The hyperfine ground state of an organic triplet with 15 nuclei

A spin 1, S₁, has H = Σ A S₁·I (model values, MHz) with 4 × ¹⁴N (I = 1, A = 60), 1 × ¹⁴N (I = 1, A = 10), 2 × ¹H (I = 1/2, A = 8), 4 × ¹⁴N (I = 1, A = 1) and 4 × ¹H (I = 1/2, A = −4). Bound the lowest energy E₀.

Bounds are rounded outwards (lower ones down, upper ones up), term by term in the sums for δ. Errors come from the printed bounds.

E₀ is at least the sum of the minima of H's parts, and for spins a ≤ b a dot product lies between −a(b+1) and ab. Nucleus by nucleus, E₀ ≥ −4×60×1×(1 + 1) − 10×1×(1 + 1) − 2×8×(1/2)×(1 + 1) − 4×1×1×(1 + 1) − 4×4×1×(1/2) = −532.

Call the groups' total spins S₂ to S₆. A star of bonds has no sign problem, so by Perron–Frobenius the ground state has each at its largest size, K = 4×1 = 4 for S₂, 1 for S₃, 2×1/2 = 1 for S₄, 4×1 = 4 for S₅ and 4×1/2 = 2 for S₆. Lieb–Mattis gives its total spin, S = |4 + 1 + 1 + 4 − 2 − 1| = 7. The collinear state gives E₀ ≤ −1×(60×4 + 10×1 + 8×1 + 1×4 + 4×2) = −270, and group by group E₀ ≥ −60×1×(4 + 1) − 10×1×(1 + 1) − 8×1×(1 + 1) − 1×1×(4 + 1) − 4×1×2 = −349.

Slice the couplings into nested layers, each with one coupling to a sum of spins S(…):
  50 S₁·S₂ ≥ −50×1×(4 + 1) = −250
  2 S₁·S(2,3) ≥ −2×1×(5 + 1) = −12
  7 S₁·S(2,3,4) ≥ −7×1×(6 + 1) = −49
  S₁·S(2,3,4,5) ≥ −1×1×(10 + 1) = −11
  −4 S₁·S₆ ≥ −4×1×2 = −8
So E₀ ≥ −330.

The negative couplings give at least −8, and the positive ones can be treated better. Split S₁ into 2 spins 1/2, and minimize each alone. For spin 1/2 and A > 0 the ground state has every group up and the central spin down, mixed with single flip-flops. Its energy is −ΣAK/2 − δ, where the secular equation reads δ = Σ A²K/(2ΣAK + 2δ − A). Here 2ΣAK = 524 and A²K = 60²×4 = 14400, 10²×1 = 100, 8²×1 = 64, 1²×4 = 4. The right side falls with δ, so upper and lower bounds alternate, starting from half the largest A:
  δ ≤ 30 gives δ ≥ 14400/524 + 100/574 + 64/576 + 4/583 ≥ 27.48 + 0.17 + 0.11 + 0.006 = 27.766
  δ ≥ 27.766 gives δ ≤ 14400/519.532 + 100/569.532 + 64/571.532 + 4/578.532 ≤ 27.72 + 0.18 + 0.12 + 0.007 = 28.027
So E₀ ≥ −8 − 2×(524/4 + 28.027) = −326.054.

From above, couple spins of sizes a and b to c (a ⊗ b → c), step by step. In a coupled state Sᵢ acts as gᵢS(X) (projection theorem), with g = 1 at first. Joining X to Y adds the energy G times the product S(X)·S(Y), where G = Σ A gᵢgⱼ over the bonds between them:
  Align S(3,4) to 2: g = 1/2.
  S₁ with S₂, 1 ⊗ 4 → 3: product (12 − 2 − 20)/2 = −5, G = 60, energy −300; g scales by (2 − 5)/12 = −1/4 and 5/4.
  S(1,2) with S(3,4), 3 ⊗ 2 → 5: product (30 − 12 − 6)/2 = 6, G = 10×(−1/4)×(1/2) + 8×(−1/4)×(1/2) = −2.25, energy −13.5; g scales by (12 + 6)/30 = 3/5 and 2/5.
  S(1,2,3,4) with S₆, 5 ⊗ 2 → 3: product (12 − 30 − 6)/2 = −12, G = −4×(−3/20) = 0.6, energy −7.2; g scales by (30 − 12)/12 = 3/2 and −1/2.
  S(1,2,3,4,6) with S₅, 3 ⊗ 4 → 7: product (56 − 12 − 20)/2 = 12, G = 1×(−9/40) = −0.225, energy −2.7.
So E₀ ≤ −300 − 13.5 − 7.2 − 2.7 = −323.4, with S = 7.

Diagonalizing 291 states certifies −325.00 ≤ E₀ ≤ −324.99 MHz. Measured from the upper end, and relative to the 54.99 that it gains below the collinear state, the errors are 376% for nuclei, 44% for groups, 9.1% for layers, 1.9% for δ and 2.9% for the coupled state. At total Sᶻ = 7, ⟨Sᶻ⟩ ≈ −0.737 for S₁, 3.515 for S₂, 0.949 for S₃, 0.955 for S₄, 3.980 for S₅ and −1.662 for S₆.